Barta's bound for the Heisenberg model on an 18-site fragment of the honeycomb lattice

For 18 spins 1/2, H = Σ Sᵢ·Sⱼ over 21 bonds: 1–2, 1–5, 2–6, 3–4, 3–7, 4–8, 5–10, 6–7, 6–11, 7–12, 8–9, 8–13, 9–14, 10–11, 11–15, 12–13, 12–16, 13–17, 14–18, 15–16, 17–18. Bound the lowest energy E with total Sᶻ = 0, and the step from E to the lowest energy with Sᶻ = 1.

Bounds are rounded outwards (lower ones down, upper ones up) unless marked “about”. Errors and the step's range come from the printed bounds.

Rotating the sublattice {1,3,6,8,10,12,14,15,17} by π about z (Marshall) makes every exchange element −1/2, so E ≥ min Hψ/ψ for any ψ > 0 on the 48,620 configurations with 9 spins down. By Lieb–Mattis the ground state has spin (9 − 9)/2 = 0, so E is its energy. If a counts antiparallel bonds, ψ = 1 has Hψ/ψ = 5.25 − a. As a is at most 21 and averages 21×2×9×9/(18×17) = 189/17, −15.75 ≤ E ≤ −5.867.

Take ψ = tᵃ with t = 1.36. Exchanging an antiparallel bond's spins adds −½t^(the change in a) to the diagonal energy. The worst configuration at each a:
a | configurations | down spins of the worst | Hψ/ψ
21 | 2 | {1,3,6,8,10,12,14,15,17} | −5.25 − ½(8t⁻² + 8t⁻³ + 5t⁻⁴) ≥ −9.734
19 | 28 | {2,3,5,8,11,12,14,15,17} | −4.25 − ½(2 + 3t⁻¹ + 8t⁻² + 4t⁻³ + 2t⁻⁴) ≥ −9.603
18 | 48 | {1,3,6,8,10,12,13,14,15} | −3.75 − ½(t³ + 1 + 3t⁻¹ + 7t⁻² + 4t⁻³ + 2t⁻⁴) ≥ −9.591
17 | 312 | {1,3,7,8,10,12,14,15,17} | −3.25 − ½(t⁴ + 2 + 3t⁻¹ + 7t⁻² + 3t⁻³ + t⁻⁴) ≥ −9.699
16 | 760 | {2,3,5,8,11…15} | −2.75 − ½(t³ + 4 + 6t⁻¹ + 5t⁻²) ≥ −9.566
15 | 2016 | {2,3,5,8,11,13,14,15,17} | −2.25 − ½(t⁴ + t² + t + 2 + 4t⁻¹ + 6t⁻²) ≥ −9.658
14 | 3888 | {1,3,7,9,10,12,14,15,17} | −1.75 − ½(t⁴ + t³ + t² + 3 + 4t⁻¹ + 4t⁻²) ≥ −9.695
13 | 6176 | {1,3,8,10,11,13,14,15,17} | −1.25 − ½(2t⁴ + t² + t + 3 + 2t⁻¹ + 4t⁻²) ≥ −9.593
12 | 7816 | {1,3,6,8,9,11,13,15,17} | −0.75 − ½(t⁴ + t³ + 3t² + t + 2 + 2t⁻¹ + 2t⁻²) ≥ −9.449
11 | 8336 | {1,3,8,9,10,11,13,15,17} | −0.25 − ½(2t⁴ + 3t² + 2t + 2 + 2t⁻²) ≥ −9.347
10 | 7568 | {2,4,6,8,10,11,13,14,17} | 0.25 − ½(2t⁴ + t³ + 3t² + t + 1 + 2t⁻²) ≥ −8.924
9 | 5672 | {1,3,5,7,10,12,13,14,17} | 0.75 − ½(2t⁴ + 2t³ + 2t² + 2 + t⁻²) ≥ −8.307
8 | 3504 | {1,3,5,7,9,10,12,14,16} | 1.25 − ½(2t⁴ + 2t³ + 4t²) ≥ −8.386
7 | 1728 | {1,2,5,6,7,9,12,14,16} | 1.75 − ½(2t⁴ + 2t³ + 3t²) ≥ −6.961
6 | 568 | {3…11} | 2.25 − ½(2t⁴ + 2t³ + 2t²) ≥ −5.537
5 | 142 | {1…9} | 2.75 − ½(3t⁴ + 2t²) ≥ −4.232
4 | 48 | {2,3,4,6,7,11,12,15,16} | 3.25 − ½(t⁴ + 2t³ + t²) ≥ −1.901
3 | 8 | {1…7,10,11} | 3.75 − ½(t⁴ + 2t³) ≥ −0.476
So E ≥ −9.734. Raising t worsens the row a = 14, and lowering it a = 21. Numerically, those values of a hold 11% and 5.9% of the true state's weight.

For comparison, H is the sum of the stars of 2 and 3 bonds around {1,3,6,8,10,12,14,15,17}, with the minima −(2 + 2)/4 and −(3 + 2)/4, so E ≥ −6×1 − 3×1.25 = −9.75.

The eigenvector certifies −8.74749 ≤ E ≤ −8.74748. Barta's and Rayleigh's bounds, each optimized, with parameters counted after symmetry and errors relative to that upper end:
  tᵃ (1 parameter, 0.1 s): −9.712 (11%) and −8.298 (5.1%)
  a factor per bond (11 parameters, 0.2 s): −9.475 (8.3%) and −8.401 (4.0%)
  + pairs at distance 2 (26 parameters, 0.5 s): −9.316 (6.5%) and −8.545 (2.3%)
  + all pairs (72 parameters, 6 s): −9.043 (3.4%) and −8.722 (0.29%)
Rayleigh's best t is about 1.604, and at its unrounded value Barta's bound is about −14.6.

With 8 spins down, such functions give [−8.755, −8.327]. So by them alone the singlet–triplet gap lies between −8.755 + 8.722 = −0.033 and −8.327 + 9.043 = 0.716, which doesn't even show its sign. That sector's eigenvector certifies [−8.35830, −8.35829], and the two eigenvectors narrow the difference to [0.38918, 0.3892].